Envelope bounds from Coulomb and oscillator tangents

(a) A particle in three dimensions has H = −∇² + V with V = ln r − 1/(2(r + 1)) (ħ²/2m = 1). E(n, ℓ) is the level with n radial nodes and angular momentum ℓ. Enclose E(0, 0), E(0, 2) and E(0, 4).
(b) As in (a), with V = 2 ln r − 1/(2(r + 1)).
(c) As in (a), with V = 4 ln r − 1/(2(r + 1)).

Bounds are rounded outwards (lower ones down, upper ones up). Percentage gaps come from the rounded numbers as printed.

(a) Here V′ = 1/r + 1/(2(r + 1)²), and
  (r²V′)′ = 1 + r/(r + 1)³ ≥ 0
  (V′/r)′ = −2/r³ − (3r + 1)/(2r²(r + 1)³) ≤ 0
So V is convex in −1/r and concave in r². It lies above each tangent A − Z/r, with levels A − Z²/(2n + 2ℓ + 2)², and below each tangent B + ω²r², with levels B + ω(4n + 2ℓ + 3).

E(0, 0). The best Coulomb contact solves r³V′ = 2, near r = 1.33. At r = 4/3, Z = r²V′ = 220/147 and A = V + rV′ = 89/98 + ln(4/3), so E ≥ 89/98 + ln(4/3) − (110/147)² > 0.635. For the oscillator r³V′ = 9/2 near 2.01. At r = 2, ω² = V′/(2r) = 5/36 and B = V − rV′/2 = ln 2 − 13/18, so E ≤ ln 2 − 13/18 + 3√(5/36) < 1.089.

E(0, 2). The best Coulomb contact solves r³V′ = 18, near r = 4.08. At r = 4, Z = r²V′ = 108/25 and A = V + rV′ = 49/50 + ln 4, so E ≥ 49/50 + ln 4 − (18/25)² = 577/1250 + ln 4 > 1.847. For the oscillator r³V′ = 49/2 near 4.78. At r = 5, ω² = V′/(2r) = 77/3600 and B = V − rV′/2 = ln 5 − 89/144, so E ≤ ln 5 − 89/144 + 7√(77/3600) < 2.016.

E(0, 4). The best Coulomb contact solves r³V′ = 50, near r = 6.88. At r = 7, Z = r²V′ = 945/128 and A = V + rV′ = 127/128 + ln 7, so E ≥ 127/128 + ln 7 − (189/256)² > 2.393. For the oscillator r³V′ = 121/2 near 7.59. At r = 8, ω² = V′/(2r) = 85/10368 and B = V − rV′/2 = ln 8 − 47/81, so E ≤ ln 8 − 47/81 + 11√(85/10368) < 2.496.

The bounds, and their gap as a share of the state's kinetic energy, are
level | lower | upper | numerical (uncertified) | kinetic energy (uncertified) | gap
E(0, 0) | 0.635 | 1.089 | 0.8546 | 0.555 | 82%
E(0, 2) | 1.847 | 2.016 | 1.9191 | 0.538 | 31%
E(0, 4) | 2.393 | 2.496 | 2.4353 | 0.527 | 20%

(b) Here V′ = 2/r + 1/(2(r + 1)²), and
  (r²V′)′ = 2 + r/(r + 1)³ ≥ 0
  (V′/r)′ = −4/r³ − (3r + 1)/(2r²(r + 1)³) ≤ 0
So V is convex in −1/r and concave in r².

E(0, 0). The best Coulomb contact solves r³V′ = 2, near r = 0.970. At r = 1, Z = r²V′ = 17/8 and A = V + rV′ = 15/8, so E ≥ 15/8 − (17/16)² = 191/256 > 0.74. For the oscillator r³V′ = 9/2 near 1.46. At r = 3/2, ω² = V′/(2r) = 106/225 and B = V − rV′/2 = 2 ln(3/2) − 63/50, so E ≤ 2 ln(3/2) − 63/50 + 3√(106/225) < 1.62.

E(0, 2). The best Coulomb contact solves r³V′ = 18, near r = 2.93. At r = 3, Z = r²V′ = 201/32 and A = V + rV′ = 63/32 + 2 ln 3, so E ≥ 63/32 + 2 ln 3 − (67/64)² > 3.07. For the oscillator r³V′ = 49/2 near 3.43. At r = 7/2, ω² = V′/(2r) = 338/3969 and B = V − rV′/2 = 2 ln(7/2) − 187/162, so E ≤ 2 ln(7/2) − 187/162 + 7√(338/3969) < 3.40.

E(0, 4). The best Coulomb contact solves r³V′ = 50, near r = 4.91. At r = 5, Z = r²V′ = 745/72 and A = V + rV′ = 143/72 + 2 ln 5, so E ≥ 143/72 + 2 ln 5 − (149/144)² > 4.13. For the oscillator r³V′ = 121/2 near 5.41. At r = 5, ω² = V′/(2r) = 149/3600 and B = V − rV′/2 = 2 ln 5 − 161/144, so E ≤ 2 ln 5 − 161/144 + 11√(149/3600) < 4.34.

The bounds, and their gap as a share of the state's kinetic energy, are
level | lower | upper | numerical (uncertified) | kinetic energy (uncertified) | gap
E(0, 0) | 0.74 | 1.62 | 1.168 | 1.06 | 83%
E(0, 2) | 3.07 | 3.40 | 3.211 | 1.05 | 31%
E(0, 4) | 4.13 | 4.34 | 4.218 | 1.03 | 20%

(c) Here V′ = 4/r + 1/(2(r + 1)²), and
  (r²V′)′ = 4 + r/(r + 1)³ ≥ 0
  (V′/r)′ = −8/r³ − (3r + 1)/(2r²(r + 1)³) ≤ 0
So V is convex in −1/r and concave in r².

E(0, 0). The best Coulomb contact solves r³V′ = 2, near r = 0.697. At r = 2/3, Z = r²V′ = 206/75 and A = V + rV′ = 191/50 + 4 ln(2/3), so E ≥ 191/50 + 4 ln(2/3) − (103/75)² > 0.31. For the oscillator r³V′ = 9/2 near 1.04. At r = 1, ω² = V′/(2r) = 33/16 and B = V − rV′/2 = −37/16, so E ≤ −37/16 + 3√(33/16) = 3√33/4 − 37/16 < 2.00.

E(0, 2). The best Coulomb contact solves r³V′ = 18, near r = 2.09. At r = 2, Z = r²V′ = 74/9 and A = V + rV′ = 71/18 + 4 ln 2, so E ≥ 71/18 + 4 ln 2 − (37/27)² > 4.83. For the oscillator r³V′ = 49/2 near 2.44. At r = 5/2, ω² = V′/(2r) = 402/1225 and B = V − rV′/2 = 4 ln(5/2) − 215/98, so E ≤ 4 ln(5/2) − 215/98 + 7√(402/1225) < 5.49.

E(0, 4). The best Coulomb contact solves r³V′ = 50, near r = 3.50. At r = 7/2, Z = r²V′ = 2317/162 and A = V + rV′ = 322/81 + 4 ln(7/2), so E ≥ 322/81 + 4 ln(7/2) − (2317/1620)² > 6.94. For the oscillator r³V′ = 121/2 near 3.85. At r = 4, ω² = V′/(2r) = 51/400 and B = V − rV′/2 = 4 ln 4 − 107/50, so E ≤ 4 ln 4 − 107/50 + 11√(51/400) < 7.34.

The bounds, and their gap as a share of the state's kinetic energy, are
level | lower | upper | numerical (uncertified) | kinetic energy (uncertified) | gap
E(0, 0) | 0.31 | 2.00 | 1.137 | 2.06 | 82%
E(0, 2) | 4.83 | 5.49 | 5.125 | 2.05 | 32%
E(0, 4) | 6.94 | 7.34 | 7.107 | 2.04 | 20%